Laser alignment of dibromochloroamine at 2 GW/cm²

Treat dibromochloroamine (SMILES ClN(Br)Br) as a rigid rotor with polarizabilities 13.67, 12.19 and 7.88 Å³ along its principal axes of inertia a, b and c (B3LYP/def2-TZVPPD), in a linearly polarized, nonresonant laser. With no angular momentum about the polarization, a state is a function of the polarization's direction n = (x, y, z) in that frame. In GHz, with L = −i n×∇ on the unit sphere, rounded rotational constants, a coupling of 0.3163 per Å³·GW/cm² and an isotropic shift dropped,

H = 2.58 L_x² + 1.26 L_y² + 0.862 L_z² − 3.66x² − 2.73y².

Ignoring nuclear spin, bound the ground level E, the distance δ to the lowest level that is odd under n → −n, and the alignment ⟨x²⟩. All claims are about this model, not about experiment.

Bounds, including derived ones, are rounded outwards (lower ones down, upper ones up). Percentages come from the printed numbers.

Write X = x², Y = y² and Z = z², so that X + Y + Z = 1. Since ‖(iL_x − w·yz)ψ‖² ≥ 0, L_x² ≥ w(Z − Y) − w²YZ for any real w, and cyclically for the other axes. The choices w = (−0.344, 0.85, −0.505) give

2.58 L_x² ≥ −0.88752(Z − Y) − 0.30530688YZ,
1.26 L_y² ≥ 1.071(X − Z) − 0.91035ZX,
0.862 L_z² ≥ −0.43531(Y − X) − 0.21983155XY,

so H ≥ U ≈ −2.15369X − 2.27779Y − 1.95852Z − 0.30531YZ − 0.91035ZX − 0.21983XY. A quadratic on a triangle is lowest at a corner, or at a stationary point of an edge or of the inside. The corners give −2.15369, −2.27779 and −1.95852, and the stationary points −2.29415 at (0.607, 0, 0.393), −2.28821 at (0.218, 0.782, 0) and −2.29716 at (0.442, 0.302, 0.256). Hence E ≥ −2.2972, where the potential alone gives −3.66.

The table shows what each square is worth, with the other w's optimized again. If the w's add to zero, U is the local energy of the exponential of a quadratic form, as in Barta's method. Slack is the distance to the best upper bound below, −2.23386685, relative to the zero-point energy 1.43.

choice | bound | slack
all three free | −2.2972 | 4.4%
sum zero: (−0.344, 0.85, −0.506) | −2.2972 | 4.4%
without 2.58 L_x² | −2.502 | 19%
without 1.26 L_y² | −2.557 | 23%
without 0.862 L_z² | −2.421 | 13%

Here the third free parameter gains almost nothing over Barta's form.

From above, a constant has energy −6.39/3, so E ≤ −2.1300, too high by 7.3% of the zero-point energy. To converge, keep the spherical harmonics of one parity up to degree J (Ritz's upper bound), and among the rest replace the potential by −3.66. That lowers H and leaves only degree J + 2 coupled, while higher degrees lie above 0.862(J + 4)(J + 5) − 3.66.

J (even, odd) | E | odd level | δ | time
0, 1 | [−2.26, −2.13] | [−0.666, −0.619] | [1.46, 1.65] | 9 ms
2, 3 | [−2.23389, −2.23356] | [−0.660552, −0.660497] | [1.57300, 1.57340] | 8 ms
4, 5 | [−2.23386701, −2.23386685] | [−0.660549306, −0.660549291] | [1.57331, 1.57332] | 20 ms

This passes the three squares at J = 0. Without the laser δ would be 2.122, so it is now 0.74 of that. E is concave in the coefficient 3.66 of −x², with slope −⟨x²⟩. It is at least −2.218007 at 3.62 and −2.249781 at 3.7, and at most −2.233866 midway. So (−2.218007 + 2.233866)/0.04 ≤ ⟨x²⟩ ≤ (−2.233866 + 2.249781)/0.04, and the a axis of dibromochloroamine has 0.3964 ≤ ⟨x²⟩ ≤ 0.3979. The last Ritz state has means (0.397, 0.323, 0.28) for (X, Y, Z), uncertified.

Gaps and ratios use the printed bounds unless stated. Intermediate decimals and uncertified values are each rounded from full precision.